Quantum Max Cut on a graph with 11 vertices and 19 edges

On 11 qubits, hᵢⱼ = (1 − SWAPᵢⱼ)/2 projects on a singlet. Bound the top eigenvalue λ of Σ hᵢⱼ over the 19 edges 1–2, 1–5, 1–9, 2–3, 2–9, 3–4, 3–6, 4–5, 4–7, 4–11, 5–6, 6–7, 6–9, 6–11, 7–8, 8–9, 8–10, 9–10, 10–11.

Bounds are rounded outwards (lower ones down, upper ones up). Percentages come from the printed bounds, and the share of λ that the matching achieves is rounded down.

Any state's score bounds λ from below. A maximum cut, {1,2,4,6,8,10} | {3,5,7,9,11}, misses 1–2, 8–10, and scores 17/2 as a product state. Singlets on the matching 1–9, 2–3, 4–11, 6–7, 8–10 leave 1/4 on the other edges, and score 5 + 14/4 = 8.5.

From above, a star of d edges has Σh ≤ (d+1)/2, so the positive parts of 2⟨h⟩ − 1 form a fractional matching. Its dual, yᵢ + yⱼ ≥ 1 with y = 1/2 on every vertex, gives λ ≤ (19 + 5.5)/2 = 12.25.

Squares of Hermitian operators are nonnegative, and expand by h² = h and {hᵢⱼ, hᵢₖ} = (hᵢⱼ + hᵢₖ − hⱼₖ)/2. Images are under the 8 symmetries generated by (7 11)(8 10), (1 2)(3 5) and (1 8)(2 10)(3 11)(5 7).
  (5 − 2(h₃,₄ + h₄,₅ + h₄,₇ + h₄,₁₁))² = 25 − 10(h₃,₄ + h₄,₅ + h₄,₇ + h₄,₁₁) − 2(h₃,₅ + h₃,₇ + h₃,₁₁ + h₅,₇ + h₅,₁₁ + h₇,₁₁), weight 5
  (6 − 4h₁,₅ − 3h₄,₅ − 2h₅,₆)² = 36 − 22h₁,₅ − 18h₄,₅ − 13h₅,₆ − 6h₁,₄ − 4h₁,₆ − 3h₄,₆, weight 13, 4 images
  (9 − 2(h₃,₆ + h₅,₆ + h₆,₇ + h₆,₁₁) − 6h₆,₉)² = 81 − 20(h₃,₆ + h₅,₆ + h₆,₇ + h₆,₁₁) − 48h₆,₉ − 2(h₃,₅ + h₃,₇ + h₃,₁₁ + h₅,₇ + h₅,₁₁ + h₇,₁₁) − 6(h₃,₉ + h₅,₉ + h₇,₉ + h₉,₁₁), weight 6
  (3 − 2(h₁,₂ + h₁,₉ + h₂,₉))² = 9 − 6(h₁,₂ + h₁,₉ + h₂,₉), weight 48, 2 images
The weighted sum is ≥ 0, with constant 5×25 + 4×13×36 + 6×81 + 2×48×9 = 3347. Dropping non-edges, each coefficient of −h should reach 288:
  1–2, 8–10: 48×6 = 288
  1–5, 2–3, 7–8, 10–11: 13×22 = 286, short by 2 each
  1–9, 2–9, 8–9, 9–10: 48×6 = 288
  3–4, 4–5, 4–7, 4–11: 5×10 + 13×18 = 284, short by 4 each
  3–6, 5–6, 6–7, 6–11: 13×13 + 6×20 = 289
  6–9: 6×48 = 288
Since h ≤ 1, λ ≤ (3347 + 24)/288 < 11.7049.

Diagonalization certifies 10.69889 ≤ λ ≤ 10.69890. Measured from the lower end, the stars are 14% off and these squares 9.4%. At level k of a hierarchy, a semidefinite program finds the best sum of squares of degree-k polynomials in Paulis or swaps:
  Pauli level 1 (16 moments): λ ≤ 16.0774, 50% off
  swap level 1 (189 moments): λ ≤ 10.9889, 2.7% off
  Pauli level 2 (189 moments, 0.2 s): λ ≤ 10.8058, 1.0% off
  swap level 1 plus products of two edges (769 moments, 1 s): λ ≤ 10.69898, <0.001% off

Uncertified ⟨h⟩ at swap level 1 (in brackets, the top eigenstate), for one edge of each symmetry class: 0.34 (0.12) on 1–2, 0.74 (0.79) on 1–5, 0.54 (0.56) on 1–9, 0.59 (0.57) on 3–4, 0.57 (0.55) on 3–6, 0.52 (0.58) on 6–9. The relaxation puts 17.698 on the 55 pairs within {1…11}, where a total spin ≥ 1/2 allows (11 − 1)(11 + 3)/8 = 17.5. That constraint alone gives 10.9492, closing 14% of the gap.

Total spin 11/2 scores 0. For each lower total spin S, the top eigenvalue, and its bound from swap level 1 with ⟨hS²⟩ = S(S+1)⟨h⟩ imposed:
  S = 9/2, irrep [10,1], dimension 11 − 1 = 10: x/2 ≈ 3.676, where x⁴ − 19x³ + 127x² − 346x + 308 = 0; bound 3.676
  S = 7/2, irrep [9,2], dimension 55 − 11 = 44: 6.499; bound 6.616
  S = 5/2, irrep [8,3], dimension 165 − 55 = 110: 8.514; bound 8.763
  S = 3/2, irrep [7,4], dimension 330 − 165 = 165: 9.784; bound 10.157
  S = 1/2, irrep [6,5], dimension 462 − 330 = 132: 10.699; bound 10.942
Only S = 1/2 has a bound reaching λ.

By the printed squares alone, the matching achieves 8.5/11.7049 ≥ 72.6% of λ. With an integral matching the star formula would read (19 + 5)/2 = 12, and the squares prove that too.